The terms of spin 3 of i⁸ with Coulomb repulsion in a trap: a test of Hund's first rule by pair counting

Eight electrons occupy the 26 states of one l = 6 shell, without spin–orbit coupling. With n_λ the number of pairs of orbital angular momentum λ,
H = 100 n₀ + 52 n₁ + 40 n₂ + 17 n₃ + 11 n₄ − 4 n₅ − 6 n₆ − 16 n₇ − 14 n₈ − 20 n₉ − 11 n₁₀ − 12 n₁₁ + 32 n₁₂,
scaled and rounded from Coulomb repulsion between nodeless oscillator orbitals, less its monopole part. Bound E, the lowest of the 1,015 terms of spin 3, and compare it with the term that Hund's rules pick.

Bounds are rounded outwards (lower ones down, upper ones up), the certificate's collected terms down, and the distance to Hund's term up. Gaps and percentages come from the printed numbers.

Hund's term ⁹Z occurs once and contains the determinant with m = 6, 5, 4, 3, 2, 1, 0, −1 up. That has n₁ = 9/13, n₃ = 21/13, n₅ ≈ 2.98, n₇ ≈ 4.83, n₉ ≈ 7.27 and n₁₁ ≈ 10.62, so, from the unrounded numbers, E(⁹Z) ≈ −298.43. Likewise m = 6, 5, 4, 3, 2, 1, 0 up and m = 6 down is a ⁷(L = 27) state with n₁ = 3/13, n₃ ≈ 0.881, n₅ ≈ 1.95, n₆ ≈ 0.0341, n₇ ≈ 3.71, n₈ = 11/19, n₉ ≈ 6.73, n₁₀ ≈ 1.47, n₁₁ ≈ 10.49 and n₁₂ ≈ 1.92, so, from the unrounded numbers, E ≤ −263.7.

Minimizing ⟨H⟩ over mean n_λ ≥ 0, under conditions that every state obeys, bounds E from below. Of the 28 pairs, spin 3 makes Y = n₁ + n₃ + n₅ + n₇ + n₉ + n₁₁ = S(S + 1)/2 + 3·8·6/8 = 24 triplets. So E ≥ −536.0, at n₈ = 4 and n₉ = 24. The squares of the charge and spin multipoles of rank k ≤ 12 can't be negative: G_k = 8 + 2 Σ R_k n_λ ≥ 0 and G′_k = 24 + 2 (Σ_(λ odd) − 3 Σ_(λ even)) R_k n_λ ≥ 0, with the 6j symbol R_k = 13(−1)^λ{6 6 λ; 6 6 k}. With v particles unpaired (the seniority), the quasi-spin Casimir gives n₀ = (8 − v)(20 − v)/52. The levels divide into 94 with v = 6 and 921 with v = 8, so n₀ ≤ 7/13.

Each step imposes the violated condition that raises the bound most. Only the closest runners-up are named, and bounds come from the unrounded minima.
1. G₂ = 8 + (770 n₀ + 715 n₁ + 609 n₂ + 460 n₃ + 280 n₄ + 85 n₅ − 105 n₆ − 266 n₇ − 370 n₈ − 385 n₉ − 275 n₁₀ + 484 n₁₂)/385 is −19.8 there. Imposing G₂ ≥ 0 gives E ≥ −377.3, at n₈ = 4, n₉ = 320/77 and n₁₁ ≈ 19.84. In its place, G₈ (which was −3.7) would give −504.1, G₇ (which was −10) would give −508.6 and G₆ (which was −2.6) would give −530.7.
2. G₄ = 8 + (47124 n₀ + 35904 n₁ + 17136 n₂ − 2907 n₃ − 17297 n₄ − 20880 n₅ − 12600 n₆ + 3066 n₇ + 16542 n₈ + 16632 n₉ − 1584 n₁₀ − 22869 n₁₁ + 9801 n₁₂)/23562 is −5.5 there. Imposing G₄ ≥ 0 gives E ≥ −339.7, at n₃ ≈ 1.94, n₈ = 4, n₉ ≈ 6.47 and n₁₁ ≈ 15.59. In its place, G₃ (which was −7.3) would give −368.5, G₅ (which was −5.9) would give −370.7 and G₆ (which was −4.1) would give −374.5.
3. G₆ = 8 + (14212 n₀ + 7106 n₁ − 1938 n₂ − 6460 n₃ − 3800 n₄ + 2451 n₅ + 5253 n₆ + 1086 n₇ − 4710 n₈ − 2365 n₉ + 5797 n₁₀ − 2904 n₁₁ + 484 n₁₂)/7106 is −4.94 there. Imposing G₆ ≥ 0 gives E ≥ −329.2, at n₃ ≈ 2.04, n₆ ≈ 3.42, n₈ ≈ 0.577, n₉ ≈ 8.94 and n₁₁ ≈ 13.02. In its place, G₃ (which was −5.6) would give −331.2.
4. G₃ = 8 − (308 n₀ + 264 n₁ + 184 n₂ + 83 n₃ − 19 n₄ − 100 n₅ − 140 n₆ − 126 n₇ − 58 n₈ + 44 n₉ + 132 n₁₀ + 121 n₁₁ − 121 n₁₂)/154 is −2.6 there. Imposing G₃ ≥ 0 gives E ≥ −326.9, at n₃ ≈ 2.063, n₆ ≈ 2.502, n₇ ≈ 2.653, n₈ ≈ 1.498, n₉ ≈ 6.510 and n₁₁ ≈ 12.775. In its place, G₈ (which was −0.76) would give −328.9.
5. G₅ = 8 − (5236 n₀ + 3366 n₁ + 578 n₂ − 1700 n₃ − 2320 n₄ − 1107 n₅ + 903 n₆ + 1974 n₇ + 930 n₈ − 1375 n₉ − 1749 n₁₀ + 1936 n₁₁ − 484 n₁₂)/2618 is −0.084 there. Imposing G₅ ≥ 0 gives E ≥ −326.9, at n₃ ≈ 2.05, n₅ ≈ 0.0561, n₆ ≈ 2.49, n₇ ≈ 2.60, n₈ ≈ 1.51, n₉ ≈ 6.54 and n₁₁ ≈ 12.76.
Now all 25 hold. For a certificate, subtract the conditions with rounded multipliers, collect terms, and give all 28 pairs the lowest coefficient:
H ≥ H − 19.6 G₂ − 6.18 G₄ − 1.02 G₆ − 1.35 G₃ − 0.381 G₅ + 5.04 (Y − 24)
≥ −349.208 + 49.862 n₀ + 13.007 n₁ + 6.477 n₂ + 0.791 n₃ + 1.323 n₄ + 0.799 n₅ + 0.800 n₆ + 0.804 n₇ + 0.800 n₈ + 0.802 n₉ + 3.485 n₁₀ + 0.797 n₁₁ + 3.588 n₁₂
≥ −349.208 + 28·0.791 ≥ −327.1. The unrounded certificate, which isn't printed, proves the stronger −326.9.

The best S = 3 vector in 1,088 determinants, with n_λ ≈ 0.03, 0.49, 0.23, 1.13, 0.51, 2.19, 0.83, 3.81, 1.04, 6.28, 0.98, 10.09, 0.37, gives E ≤ −271.9. Its excess of 55.2 over −327.1 comes from the certificate's terms (multiplier times value in the unrounded state), led by 19.6·1.18 for G₂ (42%), 6.18·2.05 for G₄ (23%), 12.216·0.491 for n₁ (11%), 1.02·3.06 for G₆ (6%) and 2.694·0.983 for n₁₀ (5%). The linear program (7 ms) leaves a gap of 207% of 26.6, that vector's distance to ⁹Z. For O cubic in the fermion operators, O†O + OO† ≥ 0 has no three-body part. These T1 and T2 conditions (0.3 s) raise the bound to −299.2 (gap 103%).
So −0.8 ≤ E − E(⁹Z) ≤ 26.6, with the lower bound from the run with T1 and T2, whose own certificate isn't printed. That leaves their order unproved.

Lower and upper bounds on the lowest term of each spin, measured from ⁹Z:
S | how many | linear program | + T1, T2 | at most
4 | 73 | −48.4 | −25.2 | 0.0
3 | 1,015 | −28.5 | −0.8 | 26.6
2 | 4,942 | −12.2 | 18.0 | 46.3
1 | 9,850 | −0.5 | 30.8 | 59.2
0 | 5,893 | 5.5 | 40.7 | 65.3
These bounds leave S = 4 or 3 open for the ground state.